Three-index conditions on a few orbitals: ClSiN with Si–N at 2.3 Å, (10e, 9o)

The model geometry is linear, with these bond lengths in Å: Si–N 1.57; Si–Cl 2.03. From there Si–N is set to 2.3 Å, the pieces moving rigidly. H is the Coulomb Hamiltonian of 10 electrons in the 9 natural orbitals of a ¹A₁ CASSCF/cc-pVDZ solution, with 14 inner orbitals (8 a₁, 3 b₁, 3 b₂) kept full. This finite model is defined by its integrals in double precision, and its lower bounds say nothing about the continuum.

Orbitals (C2v labels; main atomic weights; outer means beyond the valence shells):
1 (a₁): σ(Si–Cl); Cl 3p 69%, Si 3s 20%
2 (a₁): N 2sσ
3 (a₁): σ(Si–N); Si 3s 48%, N 2p 31%
4 (b₁), 5 (b₂): π(Si–N); N 2p 66%, Si 3p 32%
6 (b₁), 7 (b₂): π*(Si–N); Si 3p 62%, N 2p 34%
8 (a₁): σ*(Si–N); N 2p 66%, Si 3s 26%
9 (a₁): partly outer σ

The determinant Φ with occupations |222220000⟩ lies at −802.5411 hartree. E is H's lowest singlet eigenvalue, in millihartree (mEh) from there, and −E will be called the correlation energy. On which orbitals must T1 and T2′ be imposed to mend the DQG lower bound?

Energy bounds are rounded outwards (lower ones down, upper ones up). The gaps and percentages that follow come from the printed numbers.

⟨H⟩ is linear in the one- and two-electron density matrices (the moments), so its minimum under conditions that every state obeys is a lower bound, here certified in interval arithmetic. The minimizing moments are called the optimum. With annihilators a, occupations n = a†a and their total N, ⟨B†B⟩ ≥ 0 for any linear combination B of monomials aa (D), a†a† (Q) or a†a (G). For aaa (T1) or a†aa (T2), the three-electron terms cancel in ⟨B†B + BB†⟩ ≥ 0. T2′ is ⟨B†B + CC†⟩ ≥ 0, where C is of type a†aa and B adds single annihilators to it. The moments are spin-invariant, and obey the sum rules ⟨X(N − 10)⟩ = ⟨XS_z⟩ = 0 for X = 1 or a†a.

Full CI (1,436 ¹A₁ functions) gives a state Ψ with the leading weights |222220000⟩ 0.631, |222022000⟩ 0.055, |222200200⟩ 0.055, |222111100⟩ 0.051, |221121010⟩ 0.047, |221210110⟩ 0.047 and occupations 1.998, 1.983, 1.773, 1.680, 1.680, 0.317, 0.317, 0.240, 0.011. Ψ proves E ≤ −271.09 and is numerically exact, so a lower bound's gap to that is its own slack. DQG gives E ≥ −304.4 in 0.3 s, a gap of 33.31 mEh, or 12% of the correlation energy.

Restricted to k orbitals, T1 and T2′ are matrices with one row for each operator, or k(2k² − k + 1) spin-adapted rows. The DQG optimum, with (uncertified) occupations 1.994, 1.971, 1.783, 1.657, 1.657, 0.306, 0.306, 0.306, 0.021, violates them by over 10⁻⁵ on 9 of the 36 pairs, 57 of the 84 triples and 121 of the 126 quadruples of orbitals. An eigenvalue is the least value of a condition's mean square over B with coefficients of norm 1. Each line below adds the conditions on one of the most violated sets to DQG, or on all sets of a size at once, as separate matrices.
orbitals | rows | lowest eigenvalue | E ≥ | DQG gap closed
{3,8} | 14 | −0.019 | −304.0 | 1.2%
{4,6} | 14 | −0.0085 | −304.3 | 0.3%
{3,4,5} | 48 | −0.042 | −303.3 | 3.3%
{2,3,8} | 48 | −0.025 | −303.8 | 1.8%
{3,6,8} | 48 | −0.024 | −303.9 | 1.5%
{3,4,5,8} | 116 | −0.044 | −302.4 | 6.0%
{1,3,4,5} | 116 | −0.044 | −303.1 | 3.9%
{2,3,4,5} | 116 | −0.043 | −303.2 | 3.6%
{3,4,5,6} | 116 | −0.043 | −303.1 | 3.9%
all pairs | 504 | – | −303.9 | 1.5%
all triples | 4032 | – | −302.3 | 6.3%

Now grow the best of those quadruples, 3 [σ(Si–N)], 4, 5 [π(Si–N)] and 8 [σ*(Si–N)], by adding each time the orbital that exposes the lowest eigenvalue. The DQG optimum violates T1 on the set. For B = a₈↓a₈↑a₃↑ (braces are anticommutators), {B†, B} = n₃↑n₈↑n₈↓ + (1−n₃↑)(1−n₈↑)(1−n₈↓) = 1 − n₃↑ − n₈↑ − n₈↓ + n₃↑n₈↑ + n₃↑n₈↓ + n₈↑n₈↓ has the mean 0.017 in Ψ, but −0.011 in that optimum.
The DQG optimum violates T2′ on the set. For B = a†₃↓a₅↑a₄↑, {B†, B} = (1−n₃↓)n₄↑n₅↑ + n₃↓(1−n₄↑)(1−n₅↑) = n₃↓ − n₃↓n₄↑ − n₃↓n₅↑ + n₄↑n₅↑ has the mean 0.035 in Ψ, but −0.032 in that optimum. With 116 rows on {3,4,5,8} (0.3 s), E ≥ −302.4: 6.0% of the DQG gap is closed.

Adding orbital 1, 2, 6, 7 or 9 would expose an eigenvalue of −0.0047, −0.0073, −0.023, −0.023 or −0.0018, so 6 [π*(Si–N)] is next. The previous optimum violates T1 on the enlarged set. For B = a₆↑a₄↓a₄↑, {B†, B} = n₄↑n₄↓n₆↑ + (1−n₄↑)(1−n₄↓)(1−n₆↑) = 1 − n₄↑ − n₄↓ − n₆↑ + n₄↑n₄↓ + n₄↑n₆↑ + n₄↓n₆↑ has the mean 0.007 in Ψ, but −0.003 in that optimum.
The previous optimum violates T2′ on the enlarged set. Take B₁ = a†₅↓a₈↑a₄↑, B₂ = a†₃↓a₆↑a₅↑ and B₃ = a†₅↓a₆↑a₃↑, with {B₁†, B₂} = 0.
rounded mean of | Ψ | optimum
{B₁†, B₁} = n₄↑(1−n₅↓)n₈↑ + (1−n₄↑)n₅↓(1−n₈↑) = n₅↓ − n₄↑n₅↓ + n₄↑n₈↑ − n₅↓n₈↑ | 0.1057 | 0.1178
{B₂†, B₂} = (1−n₃↓)n₅↑n₆↑ + n₃↓(1−n₅↑)(1−n₆↑) | 0.1038 | 0.1157
{B₃†, B₃} = n₃↑(1−n₅↓)n₆↑ + (1−n₃↑)n₅↓(1−n₆↑) | 0.0623 | 0.0565
{B₁†, B₃} = [(1−n₅↓) + n₅↓]a†₄↑a†₈↑a₆↑a₃↑ = a†₄↑a†₈↑a₆↑a₃↑ | −0.0659 | −0.0797
{B₂†, B₃} = −[n₆↑ + (1−n₆↑)]a†₅↑a†₅↓a₃↓a₃↑ = −a†₅↑a†₅↓a₃↓a₃↑ | −0.0217 | −0.0226
For B = 3B₁ + B₂ + 5B₃, the last column gives ⟨B†B + BB†⟩ = 9×0.1178 + 0.1157 + 25×0.0565 − 30×0.0797 − 10×0.0226 = −0.0286, against 0.4186 in Ψ. With 230 rows on {3,4,5,6,8} (0.4 s), E ≥ −301.0: 10% of the DQG gap is closed.

Adding orbital 1, 2, 7 or 9 would expose an eigenvalue of −0.0090, −0.0090, −0.034 or −0.0045, so 7 [π*(Si–N)] is next. The previous optimum violates T1 on the enlarged set. For B = a₇↑a₅↓a₅↑, {B†, B} = n₅↑n₅↓n₇↑ + (1−n₅↑)(1−n₅↓)(1−n₇↑) = 1 − n₅↑ − n₅↓ − n₇↑ + n₅↑n₅↓ + n₅↑n₇↑ + n₅↓n₇↑ has the mean 0.007 in Ψ, but −0.007 in that optimum.
The previous optimum violates T2′ on the enlarged set. Take B₁ = a†₄↓a₅↓a₅↑ and B₂ = a†₆↓a₇↓a₅↑.
rounded mean of | Ψ | optimum
{B₁†, B₁} = (1−n₄↓)n₅↑n₅↓ + n₄↓(1−n₅↑)(1−n₅↓) = n₄↓ − n₄↓n₅↑ − n₄↓n₅↓ + n₅↑n₅↓ | 0.1665 | 0.1903
{B₂†, B₂} = n₅↑(1−n₆↓)n₇↓ + (1−n₅↑)n₆↓(1−n₇↓) | 0.0516 | 0.0421
{B₁†, B₂} = [n₅↑ + (1−n₅↑)]a†₅↓a†₆↓a₇↓a₄↓ = a†₅↓a†₆↓a₇↓a₄↓ | 0.0786 | 0.0932
In the last column the cross term's size exceeds the Cauchy–Schwarz limit √(0.1903×0.0421) = 0.0895. For B = B₁ − 2B₂, ⟨B†B + BB†⟩ = 0.1903 + 4×0.0421 − 4×0.0932 = −0.0141, against 0.0585 in Ψ. With 402 rows on {3,4,5,6,7,8} (0.5 s), E ≥ −296.0: 25% of the DQG gap is closed.

Adding orbital 1, 2 or 9 would expose an eigenvalue of −0.011, −0.016 or −0.0066, so 2 [N 2sσ] is next. With 644 rows on {2,3,4,5,6,7,8} (0.9 s), E ≥ −291.9: 38% of the DQG gap is closed.

Adding orbital 1 or 9 would expose an eigenvalue of −0.014 or −0.012, so 1 [σ(Si–Cl)] is next. With 968 rows on {1,2,3,4,5,6,7,8} (1.8 s), E ≥ −288.83: 47% of the DQG gap is closed.

Orbital 9 [partly outer σ] comes last. With 1,386 rows on {1,2,3,4,5,6,7,8,9} (4.0 s), E ≥ −276.70: 83% of the DQG gap is closed, and 5.61 mEh (2.1% of the correlation energy) is left.

So 8 of the 9 orbitals, with 70% of the rows, bring 56% of what all 9 gain.